A Delsarte–Yudin test of the stabilizer states of 2 qutrits as a ground state of 1/r⁶ on ℂP⁸

N = 360 pure states of a system with 9 levels act as classical particles. Unit vectors x and y have the distance r = √(1 − |⟨x,y⟩|²). The energy E sums 1/r⁶ over all 64620 pairs, and E₀ is its minimum. The candidate is all stabilizer states of 2 systems with 3 levels each.

Bounds are rounded outwards (lower ones down, upper ones up). Unlike other decimals, differences from a bound (also as percentages) use its printed value.

A Lagrangian subspace of GF(3)⁴ meets 1, 12, 27 such subspaces in codimension k = 0, 1, 2. Each carries a basis, of which 3^k states have the squared overlap 3^(−k) with a given state, and the rest none.

With t = |⟨x,y⟩|², a pair has f(t) = 1/(1 − t)³. The zonal polynomials of ℂP⁸ are P₁ = (9t − 1)/8, P₂ = (55t² − 20t + 1)/36, P₃ = (286t³ − 198t² + 33t − 1)/120, P₄ = (1365t⁴ − 1456t³ + 468t² − 48t + 1)/330, … Decimals are calculated from unrounded values, and then rounded.
t | partners n | f | P₁ | P₂ | P₃ | P₄
0 | 80 | 1 | −1/8 | 1/36 | −1/120 | 1/330
1/9 | 243 | 729/512 | 0 | −11/729 | 56/10935 | −377/360855
1/3 | 36 | 27/8 | 1/4 | 1/81 | −19/1620 | −1/4455
So E/N = ½ Σ n f = 280315/1024. The candidate's structure factors S_k = 1 + Σ n P_k are S₁ = 0, S₂ = 0, S₃ = 52/45, S₄ = 1456/1485, so it's a 2-design. Any configuration's S_k are sums of squares, and for h = Σ c_k P_k,
2E/N = 360c₀ − h(1) + Σ n (f − h) + Σ_(k≥1) c_k S_k.
A bound needs h ≤ f and c₁, c₂, … ≥ 0.

Interpolating f at its own 0, 1/9, 1/9, 1/3, 1/3 gives Newton coefficients 1, 1953/512, 36531/4096, 220401/8192, 1098603/16384, and h = 1.58682 + 7.46326 P₁ + 18.3912 P₂ + 25.6683 P₃ + 16.2107 P₄. It proves E₀/N ≥ 250.96, and misses the candidate by (c₃S₃ + c₄S₄)/2 ≈ 22.8.

In an ideal 2-design, the 359 partners would have Σt = 39, Σt² = 7. Radau quadrature puts them at 0 and the root of 39t − 7, with weights 141.71, 217.29. The divided differences of f at 0, 7/39, 7/39 are
order 0: 1, 59319/32768, 59319/32768
order 1: 147927/32768, 6.61881
order 2: 11.7247
Newton's products expand as
t = 1/9 + (8/9) P₁
t(t − 7/39) = 4/1755 + (632/3861) P₁ + (36/55) P₂
So h = 1.52832 + 5.93197 P₁ + 7.67435 P₂. The slack f − h = (1521/1048576)t(t − 7/39)²(12627 − 19686t + 8083t²)/(1 − t)³ is nonnegative on [0, 1). Hence E₀/N ≥ (360c₀ − h(1))/2 ≈ (360 × 1.52832 − 123983/8192)/2, and
267.53 ≤ E₀/N ≤ 273.75.

These bounds differ by 6.22, which is 46% of the 13.5 saved over random positions. Of the slack, 22.1% comes from t = 1/9 and 77.9% from t = 1/3.

Lower degrees give 253 (degree 1, contacts at 0.109).